Casimir bounds for spins 1 on a centred wheel with 11 spokes

All 12 sites have spin s = 1. H = Σ J Sᵢ·Sⱼ over 22 bonds:
J = 2 on 1–2, 1–11, 2–3, 3–4, 4–5, 5–6, 6–7, 7–8, 8–9, 9–10, 10–11
J = 1 on 1–12, 2–12, 3–12, 4–12, 5–12, 6–12, 7–12, 8–12, 9–12, 10–12, 11–12
Bound E₀, the lowest of its 531,441 energies, by splitting H into solvable pieces.

Bounds are rounded outwards (lower ones down, upper ones up). Gaps, the slack and its shares come from the printed numbers.

If H is a sum of pieces, E₀ is at least the sum of their lowest eigenvalues. S(A) sums the spins on the sites A, so S(A)² = Σ s(s+1) + 2Σ Sᵢ·Sⱼ. Two such spins of sizes a and b, coupled to c (written a ⊗ b → c), have S(A)·S(B) = [c(c+1) − a(a+1) − b(b+1)]/2. Images are under the 22 symmetries generated by (2 11)(3 10)(4 9)(5 8)(6 7) and (1 2 3 4 5 6 7 8 9 10 11).

Minimizing each bond, E₀ ≥ −11×2×1×(1 + 1) − 11×1×(1 + 1) = −66. That would need S₁₂·S(1…11) = −11×2 = −22, below its minimum −12.

A star is a site with some of its neighbours. A linear program shares the couplings among stars:
  S₁·S(2,11,12) ≥ −1×(3 + 1) = −4 [11 images]
Pairs in several pieces get their full J: 2×1 = 2 on 1–2 (and pairs equivalent by symmetry). So E₀ ≥ −11×4 = −44. No weights do better: ⟨Sᵢ·Sⱼ⟩ = −1.5 on 1–2, 1–11, 2–3, 3–4, 4–5, 5–6, 6–7, 7–8, 8–9, 9–10, 10–11; −1 on 1–12, 2–12, 3–12, 4–12, 5–12, 6–12, 7–12, 8–12, 9–12, 10–12, 11–12 obeys all such inequalities at this energy. But it makes S(1,2,12)² = 6 + 2×(−1.5 − 2×1) = −1, below its minimum 0.

Adding triangles:
  0.75 S₁·S(2,11) ≥ −0.75×1×(2 + 1) = −2.25 [11 images]
  0.25 S(1,2,12)² ≥ 0 [11 images]
Pairs in several pieces get their full J: 2×0.75 + 0.5 = 2 on 1–2; 2×0.5 = 1 on 1–12 (and pairs equivalent by symmetry). Subtract the squares' s(s+1) terms, 8.25×2 = 16.5. So E₀ ≥ −11×2.25 − 16.5 = −41.25. Bicliques such as S(1,3)·S(2,12) gain nothing.

S(A)², S(B)² and S(A)·S(B) commute, so mixed pieces are solvable too, bonded or not:
  0.6 S₁·S(2,11,12) + 0.1 S(2,11,12)² is least at 1 ⊗ 3 → 2: 0.6×(−4) + 0.1×12 = −1.2 [11 images]
  0.4 S₁·S(2,11) − 0.1 S(2,11)² is least at 1 ⊗ 2 → 1: 0.4×(−3) − 0.1×6 = −1.8 [11 images]
Pairs in several pieces get their full J: 2×0.6 + 2×0.4 = 2 on 1–2; 0.2 − 0.2 = 0 on 1–3; 0.6 + 2×0.2 = 1 on 1–12 (and pairs equivalent by symmetry). Subtract the squares' s(s+1) terms, 1.1×2 = 2.2. So E₀ ≥ −11×1.2 − 11×1.8 − 2.2 = −35.2.

Any state's mean energy bounds E₀ from above. A collinear state with 2, 3, 5, 7, 9, 11 down frustrates 1–12, 2–3, 4–12, 6–12, 8–12, 10–12 and gives −10×2 − 6×1 + 5×1 + 2 = −19. In a coupled state Sᵢ acts as gᵢS(A) (projection theorem), with g = 1 at first. Joining A to B adds the energy K times the product S(A)·S(B), where K = Σ J gᵢgⱼ over the bonds between them:
  Align S(5,12) to 2: g = 1/2, inner bonds 1×1 = 1.
  Align S(6,8) to 2: g = 1/2.
  Align S(9,11) to 2: g = 1/2.
  S(9,11) with S₁₀, 2 ⊗ 1 → 1: product (2 − 6 − 2)/2 = −3, K = 2×2×(1/2) = 2, energy −6; g scales by (6 − 3)/2 = 3/2 and −1/2.
  S₂ with S(9,10,11), 1 ⊗ 1 → 2: product (6 − 2 − 2)/2 = 1, K = 0, energy 0; g scales by 1/2 and 1/2.
  S(6,8) with S₇, 2 ⊗ 1 → 1: product (2 − 6 − 2)/2 = −3, K = 2×2×(1/2) = 2, energy −6; g scales by (6 − 3)/2 = 3/2 and −1/2.
  S(5,12) with S(6,7,8), 2 ⊗ 1 → 1: product (2 − 6 − 2)/2 = −3, K = 2×(1/2)×(3/4) + 2×1×(1/2)×(3/4) + 1×(−1/2)×(1/2) = 1.25, energy −3.75; g scales by (6 − 3)/2 = 3/2 and −1/2.
  S₁ with S(2,9,10,11), 1 ⊗ 2 → 1: product (2 − 2 − 6)/2 = −3, K = 2×(1/2) + 2×(3/8) = 1.75, energy −5.25; g scales by (2 − 3)/2 = −1/2 and 3/2.
  S₃ with S(5,6,7,8,12), 1 ⊗ 1 → 2: product (6 − 2 − 2)/2 = 1, K = 1×(3/4) = 0.75, energy 0.75; g scales by 1/2 and 1/2.
  S(3,5,6,7,8,12) with S₄, 2 ⊗ 1 → 1: product (2 − 6 − 2)/2 = −3, K = 2×(1/2) + 2×(3/8) + 1×(3/8) = 2.125, energy −6.375; g scales by (6 − 3)/2 = 3/2 and −1/2.
  S(1,2,9,10,11) with S(3…8,12), 1 ⊗ 1 → 0: product (0 − 2 − 2)/2 = −2, K = 1×(−1/2)×(9/16) + 2×(3/4)×(3/4) + 1×(9/16)×(3/4) + 2×(−9/32)×(9/16) + 2×1×(9/16)×(9/16) + 1×(−3/8)×(9/16) = 351/256, energy −351/128.
So E₀ ≤ 1 − 2×6 − 3.75 − 5.25 + 0.75 − 6.375 − 351/128 = −3631/128, with S = 0.

method | certified E₀ | relative gap to −31.264
22 bonds | ≥ −66.000 | 111%
+ 2080 stars | ≥ −44.000 | 41%
+ 11 triangles | ≥ −41.250 | 32%
+ 11 bicliques | ≥ −41.250 | 32%
22 pieces as above | ≥ −35.200 | 13%
SDP, ⟨O†O⟩ ≥ 0 for O linear in the spins (6 moments, <0.1 s) | ≥ −43.622 | 40%
SDP, O quadratic (132 moments, 0.2 s) | ≥ −32.279 | 3.2%
collinear | ≤ −19.000 | 39%
coupled | ≤ −28.367 | 9.3%
matrix-product state (80 multiplets kept, S = 0, 1 s) | ≤ −31.264 | 0

Uncertified ⟨Sᵢ·Sⱼ⟩, averaged over images, in the matrix-product state (coupled state in brackets): −1.330 (−1.199) on 1–2, −0.182 (−0.182) on 1–12. The last split's slack, −31.264 + 35.2 = 3.936, divides among its pieces by how far their means in that state (from unrounded correlations) exceed their minima:
piece | mean | minimum | share with images
0.4 S₁·S(2,11) − 0.1 S(2,11)² | −1.606 | −1.8 | 54%
0.6 S₁·S(2,11,12) + 0.1 S(2,11,12)² | −1.036 | −1.2 | 46%